H₄³⁺ as a puckered square: a lower bound from the local energy, built term by term

An electron moves around these fixed nuclei, with positions (x, y, z) in bohr:
  1: charge 1 at (1.82, 0, 0.59)
  2: charge 1 at (0, 1.82, −0.59)
  3: charge 1 at (0, −1.82, −0.59)
  4: charge 1 at (−1.82, 0, 0.59)
E is the ground-state energy. In atomic units, without the constant repulsion between the nuclei, H = −∇²/2 + V, where V is the sum over the nuclei of −(charge)/(distance from the nucleus). Write Δ for ∇².
A variational calculation with many Gaussians gives E ≈ −1.7053 (computed). The task is to prove a lower bound without a basis set.

Terms that are alike share a coefficient, and are written as sums:
  Σ is over all the nuclei
  Σ_K is over the pairs (1, 2), (1, 3), (2, 4) and (3, 4), 2.8 apart
  Σ_L is over the pairs (1, 4) and (2, 3), 3.6 apart
  Σ_T is over the triples (1, 2, 3), (2, 1, 4), (3, 1, 4) and (4, 2, 3)
Inside a sum, a, b and d are the electron's distances from the first, second and third nucleus. So |∇a| = 1 and Δa = 2/a, and c = ∇a·∇b is the cosine of the angle between the directions to the two nuclei. Also r² = x² + y² + z².

The local energy of φ = exp(−S) is
  W = Hφ/φ = V + ΔS/2 − |∇S|²/2.
For any state ψ, integration by parts gives ⟨ψ|H − W|ψ⟩ = ∫|∇ψ − ψ∇φ/φ|²/2 ≥ 0, so E ≥ inf W (Barta's inequality). Here S must be finite inside the region. It may have cusps, but no kink across a surface, which would add a delta function to W. W is concave in the coefficients of S, so optimizing them is a convex problem with one constraint for each configuration, and only a few constraints are active. Adding a multiple of f to S changes W at the rate Δf/2 − ∇S·∇f. It can raise the best bound by at most its coefficient times the sum of these rates, weighted by the active constraints' Lagrange multipliers. Limits are for ε → 0⁺. Where W diverges, the constraint is that its leading coefficient is not negative, and the rates are those of that coefficient. The rates use the printed coefficients. Multipliers and optimized values are only computed. The multipliers add up to 1, apart from those where W diverges, and negligible ones are left out. “Proved” means that W ≥ the bound was verified for all configurations by interval arithmetic on boxes, with 1/r as a coordinate far away, and with each pole bounded through its coefficient. Proved bounds are rounded down, and the gaps and their percentages come from the bounds and E as printed.

Start with S = α Σ(a), a product of orbitals on all the nuclei. W's poles at the nuclei must not be negative, so α ≥ 1. But far away all the ∇a are parallel, so |∇S|² tends to at least 16, and the best bound is only −8. S needs each cusp only near its own nucleus.

Each new term comes from a scan of simple ones, with additive constants sized from the variational calculation. Every candidate in turn is added, with all the coefficients roughly optimized, and one is picked by how close its bound comes to the computed E, with a penalty for a long formula. The other candidates shown are sampled afterwards, favouring those that gain, but leaving out any that beat it or nearly tie. Pairs of the candidates shown are tried too, though some may be skipped. A pair is kept only if it looks clearly better than those tried that include the term picked and have no tiny coefficient. The search also tries dropping a term that it added earlier, or changing any additive constant in it. These tries are reported only when they are adopted.

Round 1. About 90 candidates are tried for a term βf, including these:
  f = ln(Σ(exp(−0.5a))), for which, with m for the sum, ∇m = Σ((−0.5 exp(−0.5a))∇a), Δm = Σ((0.25 − 1/a) exp(−0.5a)) and Δf = Δm/m − |∇m|²/m².
  f = Σ(a²/(5 + a)), Δf = Σ(6/(5 + a) − 6a/(5 + a)² + 2a²/(5 + a)³).
  f = Σ(1/(0.5 + a²)), Δf = Σ(8a²/(0.5 + a²)³ − 6/(0.5 + a²)²).
  f = Σ_K(ln(5 + (a − b)²)), Δf = Σ_K(4(a − b)/(a(5 + (a − b)²)) − 4(a − b)/(b(5 + (a − b)²)) + 4(1 − c)/(5 + (a − b)²) + 8(a − b)²(c − 1)/(5 + (a − b)²)²).
  f = Σ(1/(5 + a²)), Δf = Σ(8a²/(5 + a²)³ − 6/(5 + a²)²).
With all the coefficients optimized again:
  f | best β | bound
  ln(Σ(exp(−0.5a))) | −3.8 | −1.77
  Σ(a²/(5 + a)) | −1.8 | −2.11
  Σ(1/(0.5 + a²)) | no gain (meaning under about 1% of what is left to gain)
  Σ_K(ln(5 + (a − b)²)) | −0.61 | −2.18
  Σ(1/(5 + a²)) | no gain
Keep ln(Σ(exp(−0.5a))), so that S = α Σ(a) + β ln(Σ(exp(−0.5a))).
With β = −3.8 and α = −0.094, E ≥ −1.77 is proved, which leaves a gap of 0.065 to the computed E.
At the optimum, the active constraints are:
  (1) (1.78, 0, 1.27), 0.68 from nucleus 1: multiplier 0.64
  (2) (0, 0, 0), 1.9 from nuclei 1, 2, 3 and 4: multiplier 0.36

Round 2. About 90 candidates are tried for a term γf, including these:
  f = Σ_L((a − b)⁴), Δf = Σ_L(8(a − b)³/a − 8(a − b)³/b + 24(1 − c)(a − b)²).
  f = Σ_T(abd/(a + b + d)²).
  f = Σ_L(1/(5 + ab)), Δf = Σ_L(−2a/(b(5 + ab)²) − 2b/(a(5 + ab)²) − 2c/(5 + ab)² + 2a²/(5 + ab)³ + 2b²/(5 + ab)³ + 4abc/(5 + ab)³).
  f = Σ_L(ab/(a + b)), Δf = Σ_L(2a/(b(a + b)) + 2b/(a(a + b)) + 2c/(a + b) − 2a(2 + c)/(a + b)² − 2b(2 + c)/(a + b)² + 4ab(1 + c)/(a + b)³).
  f = Σ_K((a − b)²/(a + b)²), Δf = Σ_K(4(a − b)/(a(a + b)²) − 4(a − b)/(b(a + b)²) + 4(1 − c)/(a + b)² − 4(a − b)²/(a(a + b)³) − 4(a − b)²/(b(a + b)³) + 12(1 + c)(a − b)²/(a + b)⁴).
  f = Σ_K((a − b)²), Δf = Σ_K(12 − 4a/b − 4b/a − 4c).
With all the coefficients optimized again:
  f | rates at (1), (2) | weighted sum | best γ | bound
  Σ_L((a − b)⁴) | 37, 0 | 24 | no gain
  Σ_T(abd/(a + b + d)²) | −0.089, −0.077 | −0.085 | −0.34 | −1.758
  Σ_L(1/(5 + ab)) | 0.042, −0.027 | 0.017 | 0.74 | −1.758
  Σ_L(ab/(a + b)) | −0.33, 0.050 | −0.19 | −0.17 | −1.741
  Σ_K((a − b)²/(a + b)²) | 0.27, 0.60 | 0.39 | 0.037 | −1.758
  Σ_K((a − b)²) | −4.62, 8.76 | 0.20 | no gain
Keep Σ_L(ab/(a + b)), so that S = α Σ(a) + β ln(Σ(exp(−0.5a))) + γ Σ_L(ab/(a + b)).
With γ = −0.17, β = −4.35 and α = −0.113, E ≥ −1.743 is proved, which leaves a gap of 0.038.
At the optimum, the active constraints are:
  (1) (1.93, 0, −0.2), 0.80 from nucleus 1: multiplier 0.82
  (2) (0, 1.5, −1.4), 0.87 from nucleus 2: multiplier 0.12
  (3) (0, 0, 0), 1.9 from nuclei 1, 2, 3 and 4: multiplier 0.06

Round 3. About 80 candidates are tried for a term δf, including these:
  f = x²y²/(2 + r²)², Δf = 2x²/(2 + r²)² + 2y²/(2 + r²)² − 44x²y²/(2 + r²)³ + 24r²x²y²/(2 + r²)⁴.
  f = ln(Σ(1/(5 + a)⁴)), for which, with m for the sum, ∇m = Σ((−4/(5 + a)⁵)∇a), Δm = Σ(20/(5 + a)⁶ − 8/(a(5 + a)⁵)) and Δf = Δm/m − |∇m|²/m².
  f = Σ_L(1/(a² + b²)), Δf = Σ_L(−12/(a² + b²)² + 8a²/(a² + b²)³ + 8b²/(a² + b²)³ + 16abc/(a² + b²)³).
  f = 1/Σ(1/(0.5 + a)), for which, with m for the sum, ∇m = Σ((−1/(0.5 + a)²)∇a), Δm = Σ(2/(0.5 + a)³ − 2/(a(0.5 + a)²)) and Δf = 2|∇m|²/m³ − Δm/m².
  f = Σ_L(ln(2 + ab)), Δf = Σ_L(2a/(b(2 + ab)) + 2b/(a(2 + ab)) + 2c/(2 + ab) − a²/(2 + ab)² − b²/(2 + ab)² − 2abc/(2 + ab)²).
With all the coefficients optimized again:
  f | rates at (1), (2), (3) | weighted sum | best δ | bound
  x²y²/(2 + r²)² | 0.11, 0.058, 0 | 0.097 | 0.20 | −1.723
  ln(Σ(1/(5 + a)⁴)) | 0.020, 0.16, −0.093 | 0.030 | 0.29 | −1.735
  Σ_L(1/(a² + b²)) | 0.034, 0.037, −0.20 | 0.020 | 0.31 | −1.738
  1/Σ(1/(0.5 + a)) | −0.030, −0.096, 0.027 | −0.035 | −0.16 | −1.737
  Σ_L(ln(2 + ab)) | −0.13, −0.52, 0.38 | −0.15 | −0.040 | −1.736
Keep x²y²/(2 + r²)², so that S = α Σ(a) + β ln(Σ(exp(−0.5a))) + γ Σ_L(ab/(a + b)) + δx²y²/(2 + r²)².
With δ = 0.2, γ = −0.27, β = −4.66 and α = −0.121, E ≥ −1.7234 is proved, which leaves a gap of 0.018.
At the optimum, the active constraints are:
  (1) (1.6, 0.81, 0.98), 0.93 from nucleus 1: multiplier 0.47
  (2) (0.3, 1.85, 0.1), 0.75 from nucleus 2: multiplier 0.46
  (3) (0, 0, 0), 1.9 from nuclei 1, 2, 3 and 4: multiplier 0.07

Round 4. About 80 candidates are tried for a term ηf, including these:
  f = Σ_K(1/(5 + ab)), Δf = Σ_K(−2a/(b(5 + ab)²) − 2b/(a(5 + ab)²) − 2c/(5 + ab)² + 2a²/(5 + ab)³ + 2b²/(5 + ab)³ + 4abc/(5 + ab)³).
  f = ln(5 + r²), Δf = 6/(5 + r²) − 4r²/(5 + r²)².
  f = Σ(ln(0.5 + a)), Δf = Σ(2/(a(0.5 + a)) − 1/(0.5 + a)²).
  f = Σ(ln(5 + a)), Δf = Σ(2/(a(5 + a)) − 1/(5 + a)²).
With all the coefficients optimized again:
  f | rates at (1), (2), (3) | weighted sum | best η | bound
  Σ_K(1/(5 + ab)) | 0.057, 0.0070, −0.061 | 0.026 | 0.12 | −1.7199
  ln(5 + r²) | −0.14, −0.019, 0.60 | −0.033 | −0.10 | −1.7206
  Σ(ln(0.5 + a)) | −0.44, −0.050, 0.52 | −0.19 | −0.013 | −1.7206
  Σ(ln(5 + a)) | −0.10, 0.035, 0.26 | −0.013 | −0.33 | −1.7194
Keep Σ(ln(5 + a)), so that S = α Σ(a) + β ln(Σ(exp(−0.5a))) + γ Σ_L(ab/(a + b)) + δx²y²/(2 + r²)² + η Σ(ln(5 + a)).
With η = −0.3, δ = 0.2, γ = −0.26, β = −4.66 and α = −0.0826, E ≥ −1.7199 is proved, which leaves a gap of 0.015.
At the optimum, the active constraints are:
  (1) (0.68, 1.58, −1.64), 1.3 from nucleus 2: multiplier 0.53
  (2) (0, 0, 0), 1.9 from nuclei 1, 2, 3 and 4: multiplier 0.2
  (3) (0.7, 1.8, −0.3), 0.76 from nucleus 2: multiplier 0.14
  (4) (1.6, 0, 0.4), 0.29 from nucleus 1: multiplier 0.13

Round 5. About 70 candidates are tried for a term ζf, including these:
  f = Σ_T(abd/(a + b + d)²).
  f = Σ_K(1/(2 + ab)), Δf = Σ_K(−2a/(b(2 + ab)²) − 2b/(a(2 + ab)²) − 2c/(2 + ab)² + 2a²/(2 + ab)³ + 2b²/(2 + ab)³ + 4abc/(2 + ab)³).
  f = Σ_L(ln(2 + ab)).
  f = Σ(ln(1 + a)), Δf = Σ(2/(a(1 + a)) − 1/(1 + a)²).
  f = Σ_K(1/(a + b)), Δf = Σ_K(−2/(a(a + b)²) − 2/(b(a + b)²) + 4(1 + c)/(a + b)³).
  f = ln(Σ(exp(−1.2a))), for which, with m for the sum, ∇m = Σ((−1.2 exp(−1.2a))∇a), Δm = Σ((1.44 − 2.4/a) exp(−1.2a)) and Δf = Δm/m − |∇m|²/m².
With all the coefficients optimized again:
  f | rates at (1), (2), (3), (4) | weighted sum | best ζ | bound
  Σ_T(abd/(a + b + d)²) | −0.33, −0.077, 0.058, 1.6 | 0.026 | 0.015 | −1.7192
  Σ_K(1/(2 + ab)) | 0.274, −0.0917, 0.107, −1.36 | −0.035 | no gain
  Σ_L(ln(2 + ab)) | −0.811, 0.377, 0.000877, 2.93 | 0.027 | no gain
  Σ(ln(1 + a)) | −0.71, 0.48, −0.018, 2.4 | 0.029 | 0.015 | −1.7192
  Σ_K(1/(a + b)) | 0.22, −0.16, 0.0097, −0.86 | −0.026 | −0.044 | −1.7186
  ln(Σ(exp(−1.2a))) | 0.61, 0.093, −0.25, −2.9 | −0.070 | −0.057 | −1.7171
Keep ln(Σ(exp(−1.2a))), so that S = α Σ(a) + β ln(Σ(exp(−0.5a))) + γ Σ_L(ab/(a + b)) + δx²y²/(2 + r²)² + η Σ(ln(5 + a)) + ζ ln(Σ(exp(−1.2a))).
With ζ = −0.06, η = −0.3, δ = 0.164, γ = −0.26, β = −4.322 and α = −0.0569, E ≥ −1.7174 is proved, which leaves a gap of 0.012.
At the optimum, the active constraints are:
  (1) (2.03, 0.51, −0.09), 0.88 from nucleus 1: multiplier 0.32
  (2) (0.8, 1.6, −1.7), 1.4 from nucleus 2: multiplier 0.29
  (3) (0, 0, 0), 1.9 from nuclei 1, 2, 3 and 4: multiplier 0.25
  (4) (0.84, 0.84, 0), 1.4 from nuclei 1 and 2: multiplier 0.06
  (5) (1.3, 0, −1.3), 2.0 from nucleus 1: multiplier 0.05
  (6) (1.72, 0, 0.51), 0.13 from nucleus 1: multiplier 0.03

Round 6. About 70 candidates are tried for a term κf, including these:
  f = Σ_K(ln(0.5 + (a − b)²)), Δf = Σ_K(4(a − b)/(a(0.5 + (a − b)²)) − 4(a − b)/(b(0.5 + (a − b)²)) + 4(1 − c)/(0.5 + (a − b)²) + 8(a − b)²(c − 1)/(0.5 + (a − b)²)²).
  f = 1/Σ(a), for which, with m for the sum, ∇m = Σ((1)∇a), Δm = Σ(2/a) and Δf = 2|∇m|²/m³ − Δm/m².
  f = Σ_L(ln(0.5 + ab)), Δf = Σ_L(2a/(b(0.5 + ab)) + 2b/(a(0.5 + ab)) + 2c/(0.5 + ab) − a²/(0.5 + ab)² − b²/(0.5 + ab)² − 2abc/(0.5 + ab)²).
  f = 1/Σ(1/(0.5 + a)).
The rates are left out, because not all their weighted sums are reliable.
With all the coefficients optimized again:
  f | best κ | bound
  Σ_K(ln(0.5 + (a − b)²)) | 0.00098 | −1.7145
  1/Σ(a) | −0.46 | −1.7163
  Σ_L(ln(0.5 + ab)) | 0.0040 | −1.7166
  1/Σ(1/(0.5 + a)) | 0.039 | −1.7168
Keep Σ_K(ln(0.5 + (a − b)²)), so that S = α Σ(a) + β ln(Σ(exp(−0.5a))) + γ Σ_L(ab/(a + b)) + δx²y²/(2 + r²)² + η Σ(ln(5 + a)) + ζ ln(Σ(exp(−1.2a))) + κ Σ_K(ln(0.5 + (a − b)²)).
With κ = 0.001, ζ = −0.07, η = −0.5, δ = 0.167, γ = −0.228, β = −4.236 and α = −0.0324, E ≥ −1.7148 is proved, which leaves a gap of 0.0095.

So far, S = −0.0324 Σ(a) − 4.236 ln(Σ(exp(−0.5a))) − 0.228 Σ_L(ab/(a + b)) + 0.167x²y²/(2 + r²)² − 0.5 Σ(ln(5 + a)) − 0.07 ln(Σ(exp(−1.2a))) + 0.001 Σ_K(ln(0.5 + (a − b)²))
gives E ≥ −1.7148. The gap is 0.56% of the binding energy, −E.

The search went further. Those steps are left out, as each gained little or was not proved, but they did lead to a better bound. The best one proved is E ≥ −1.7142, which leaves a gap of 0.0089, and comes from
  S = −0.0354 Σ(a) − 4.26 ln(Σ(exp(−0.5a))) − 0.22 Σ_L(ab/(a + b)) + 0.17x²y²/(2 + r²)² − 0.5 Σ(ln(5 + a)) − 0.06 ln(Σ(exp(−1.2a))) + 0.001 Σ_K(ln(0.5 + (a − b)²)) + 0.05z²/(5 + r²)².